Entropy of a three-state model with exclusions up to second neighbours on the square lattice

Each site of the infinite square lattice is in one of the states a, b, c. Horizontal, vertical and diagonal neighbours may not form the pairs bb or cc, in either order. All allowed configurations have weight 1. Bound κ = lim Z^(1/N), where Z sums these weights on a rectangle of N sites with free boundaries. The entropy per site is ln κ.

Bounds are rounded outwards (lower ones down, upper ones up), and the gaps between them come from the printed numbers.

Let λₙ and μₙ be the growth factors of Z per row on an open strip and on a cylinder, with rows of n sites. Building Z column by column instead uses a matrix S that is symmetric, because the weights are mirror symmetric. Rayleigh's principle for S, with half of a strip as trial vector, gives κ^(n−m) ≥ λₙ/λₘ for odd m < n, and tr Sⁿ gives κⁿ ≤ μₙ for even n (Calkin–Wilf).

Each growth factor is the top eigenvalue of a transfer matrix T. Rows equivalent under spatial symmetry or exchanging b with c form one class, as do those joined by a slash, which continue alike. Entry (i, j) sums the weights of all rows of class j that can follow one of class i. Rows that are forbidden, or that nothing can follow, are left out.

Strip of 1, on a, b: T = [1 2; 1 1], so λ₁ = 1 + √2 ≈ 2.4142.
Strip of 2, on aa, ab, bc: T = [1 4 2; 1 2 0; 1 0 0] has the characteristic factor x³ − 3x² − 4x + 4, so λ₂ ≈ 3.7785. Closing it changes nothing, so μ₂ = λ₂.
Strip of 3, on aaa, aab, aba/bab, abc, bac, bcb: T = [1 4 4 4 2 2; 1 3 2 1 1 0; 1 2 2 0 0 0; 1 1 0 0 0 0; 1 2 0 0 1 0; 1 0 0 0 0 0] maps (35, 21, 15, 8, 13, 5) to (247, 149, 107, 56, 90, 35), so 90/13 ≤ λ₃ ≤ 107/15. Numerically, λ₃ ≈ 7.0738.
Cylinder of 3, on aaa, aab, abc: T = [1 6 6; 1 3 0; 1 0 0] has the characteristic factor x³ − 4x² − 9x + 18, so μ₃ ≈ 5.0746.
Strip of 4, on aaaa, aaab, aaba, aabc, abab/baab, abac, abca, abcb/bacb, baac, babc, bcbc: T = [1 4 4 4 6 4 2 8 2 4 2; 1 3 3 2 3 2 1 2 1 1 0; 1 3 2 1 3 1 0 0 1 1 0; 1 2 1 1 0 0 0 0 0 0 0; 1 2 2 0 3 0 0 0 0 0 0; 1 2 1 0 0 1 0 0 1 0 0; 1 2 0 0 0 0 0 0 1 0 0; 1 1 0 0 0 0 0 0 0 0 0; 1 2 2 0 0 2 1 0 1 0 0; 1 1 1 0 0 0 0 0 0 0 0; 1 0 0 0 0 0 0 0 0 0 0] maps (48, 28, 22, 11, 16, 13, 10, 6, 16, 8, 4) to (580, 340, 272, 137, 196, 155, 120, 76, 200, 98, 48), so 155/13 ≤ λ₄ ≤ 76/6. Numerically, λ₄ ≈ 12.214.
Cylinder of 4, on aaaa, aaab, aabc, abab, abac, abcb, bcbc: T = [1 8 8 4 4 8 2; 1 5 2 2 1 1 0; 1 2 1 0 0 0 0; 1 4 0 2 0 0 0; 1 2 0 0 1 0 0; 1 1 0 0 0 0 0; 1 0 0 0 0 0 0] maps (41, 20, 9, 15, 9, 6, 4) to (425, 204, 90, 151, 90, 61, 41), so 90/9 ≤ μ₄ ≤ 425/41. Numerically, μ₄ ≈ 10.195.

Each eigenvalue lies between a Rayleigh quotient and the largest ratio (Tv)ᵢ/vᵢ of a positive vector (Collatz–Wielandt), and what follows uses those enclosures unrounded, or the exact values. The table takes the best m, and gives the least gap so far in ln κ over the entropy, Δ ≈ 0.571 per site.
n | m | κ ≥ | κ ≤ | gap/Δ | time
2 | 1 | 1.5650 | 1.9439 | 38% | <0.01 s
3 | 1 | 1.7117 | – | 22% | <0.01 s
4 | 3 | 1.7266 | 1.7869 | 6.0% | <0.01 s
5 | 3 | 1.7575 | – | 2.9% | <0.01 s
6 | 5 | 1.7611 | 1.7723 | 1.1% | 0.01 s
7 | 5 | 1.7672 | – | 0.50% | <0.01 s
8 | 7 | 1.7679 | 1.7702 | 0.23% | 0.06 s
9 | 7 | 1.76918 | – | 0.10% | 0.05 s
10 | 9 | 1.76932 | 1.76975 | 0.043% | 0.8 s
11 | 9 | 1.76955 | – | 0.020% | 0.6 s
12 | 11 | 1.769585 | 1.769671 | 0.0085% | 8 s

Parity matters here: λ₃/λ₂ = 1.872 exceeds κ and μ₃^(1/3) = 1.718 is below κ. The trial vector may also weight the states a, b, c along each side of the strip: (2, 1, 1) lifts √(λ₃/λ₁) from 1.7117 to 1.7676, and (2, 1, 1) lifts √(λ₅/λ₃) from 1.757537 to 1.769612.

Altogether 1.769612 ≤ κ ≤ 1.769671, so 0.570760 ≤ ln κ ≤ 0.570794. With activities exp(∓0.02) for state a, μ₁₂ gives κ ≤ 1.743893 and κ ≤ 1.795878. By convexity, with κ ≥ 1.769612, its share ρ of the sites obeys 0.7320 ≤ ρ ≤ 0.7367.